Free energy of a sixteen-vertex model on the square lattice

Each edge of the infinite square lattice is empty (0) or carries a bond (1). A vertex has Boltzmann weight 3 with no bond; 1 with one bond or three bonds; and is otherwise forbidden. Bound κ = lim Z^(1/N), where Z sums these weights on a rectangle of N vertices, with the outgoing edges free. The free energy per vertex is −kT ln κ.

Bounds are rounded outwards (lower ones down, upper ones up), and the gaps between them come from the printed numbers.

Let λₙ and μₙ be the growth factors of Z per row on an open strip and on a cylinder, with rows of n vertices. Building Z column by column instead uses a matrix S that is symmetric, because the weights are mirror symmetric. Rayleigh's principle for S, with half of a strip as trial vector, gives κ^(n−m) ≥ λₙ/λₘ for even m < n, and tr Sⁿ gives κⁿ ≤ μₙ for even n (Calkin–Wilf).

Each growth factor is the top eigenvalue of a transfer matrix T, in which a row stands for the n edges that lead to the next. Rows equivalent under spatial symmetry form one class. Entry (i, j) sums the weights of all rows of class j that can follow one of class i. Rows that are forbidden, or that nothing can follow, are left out.

With no vertices a row is one free edge, so λ₀ = 2.
Strip of 1, on 0, 1: T = [5 2; 2 2], so λ₁ = 6.
Strip of 2, on 00, 01, 11: T = [17 10 2; 5 7 2; 2 4 2] has the characteristic factor x³ − 26x² + 105x − 54, so λ₂ ≈ 21.158.
Cylinder of 2, joined both ways round, on 00, 01, 11: T = [11 6 2; 3 4 0; 2 0 2] has the characteristic factor x² − 16x + 36, so μ₂ = 8 + 2√7 ≈ 13.292.
Strip of 3, on 000, 001, 010, 011, 101, 111: T = [56 34 17 10 5 2; 17 22 5 7 5 2; 17 10 8 10 2 2; 5 7 5 7 2 2; 5 10 2 4 5 2; 2 4 2 4 2 2] maps (149, 56, 49, 21, 21, 10) to (11416, 4282, 3757, 1591, 1612, 766), so 1591/21 ≤ λ₃ ≤ 1612/21. Numerically, λ₃ ≈ 76.571.
Cylinder of 3, on 000, 001, 011, 111: T = [36 33 9 2; 11 12 6 0; 3 6 3 2; 2 0 6 0] maps (71, 23, 8, 4) to (3395, 1105, 383, 190), so 190/4 ≤ μ₃ ≤ 1105/23. Numerically, μ₃ ≈ 47.871.
Strip of 4, on 0000, 0001, 0010, 0011, 0101, 0110, 0111, 1001, 1011, 1111: T = [185 112 112 34 34 17 10 17 10 2; 56 73 34 22 22 5 7 17 10 2; 56 34 46 22 13 8 10 5 7 2; 17 22 22 19 10 5 7 5 7 2; 17 22 13 10 10 5 7 5 7 2; 17 10 16 10 10 17 10 2 4 2; 5 7 10 7 7 5 7 2 4 2; 17 34 10 10 10 2 4 17 10 2; 5 10 7 7 7 2 4 5 7 2; 2 4 4 4 4 2 4 2 4 2] maps (78, 29, 26, 11, 10, 9, 4, 11, 4, 2) to (21728, 8135, 7121, 3005, 2672, 2477, 1115, 3047, 1130, 536), so 2672/10 ≤ λ₄ ≤ 1130/4. Numerically, λ₄ ≈ 277.88.
Cylinder of 4, on 0000, 0001, 0011, 0101, 0111, 1111: T = [119 144 44 22 12 2; 36 53 18 9 8 0; 11 18 17 4 6 2; 11 18 8 4 6 2; 3 8 6 3 8 0; 2 0 8 4 0 2] maps (151, 49, 17, 16, 6, 3) to (26203, 8531, 2938, 2785, 1043, 508), so 508/3 ≤ μ₄ ≤ 8531/49. Numerically, μ₄ ≈ 173.68.

Each eigenvalue lies between a Rayleigh quotient and the largest ratio (Tv)ᵢ/vᵢ of a positive vector (Collatz–Wielandt), and what follows uses those enclosures unrounded, or the exact values. The table takes the best m, and gives the least gap so far in ln κ over the estimated entropy, Δ ≈ 0.551 per vertex.
n | m | κ ≥ | κ ≤ | gap/Δ | time
1 | 0 | 3.0000 | – | – | <0.01 s
2 | 0 | 3.2525 | 3.6458 | 21% | <0.01 s
3 | 2 | 3.6190 | – | 1.3% | <0.01 s
4 | 2 | 3.6240 | 3.6303 | 0.32% | <0.01 s
5 | 4 | 3.63006 | – | 0.012% | <0.01 s
6 | 4 | 3.630119 | 3.630184 | 0.0032% | <0.01 s
7 | 6 | 3.6301817 | – | 0.00011% | <0.01 s
8 | 6 | 3.630182311 | 3.630182961 | 3.2×10⁻⁵% | <0.01 s
9 | 8 | 3.630182946 | – | 7.5×10⁻⁷% | <0.01 s

The trial vector may also weight the states 0, 1 along each side of the strip: (3, 1) lifts √(λ₂/λ₀) from 3.252534 to 3.630104, and (3, 1) lifts √(λ₄/λ₂) from 3.624022782 to 3.630182904.

Altogether 3.630182946 ≤ κ ≤ 3.630182961, so 1.2892830453 ≤ ln κ ≤ 1.2892830495. With all weights raised to the powers 1 ∓ 0.0002, μ₈ gives κ ≤ 3.629646711 and κ ≤ 3.630719373. As ln κ is convex in that power, chords to κ ≥ 3.630182946 bound its slope, the mean log weight per vertex: 0.73863 ≤ ⟨ln w⟩ ≤ 0.73879. So the entropy has 0.55049 ≤ ln κ − ⟨ln w⟩ ≤ 0.55066.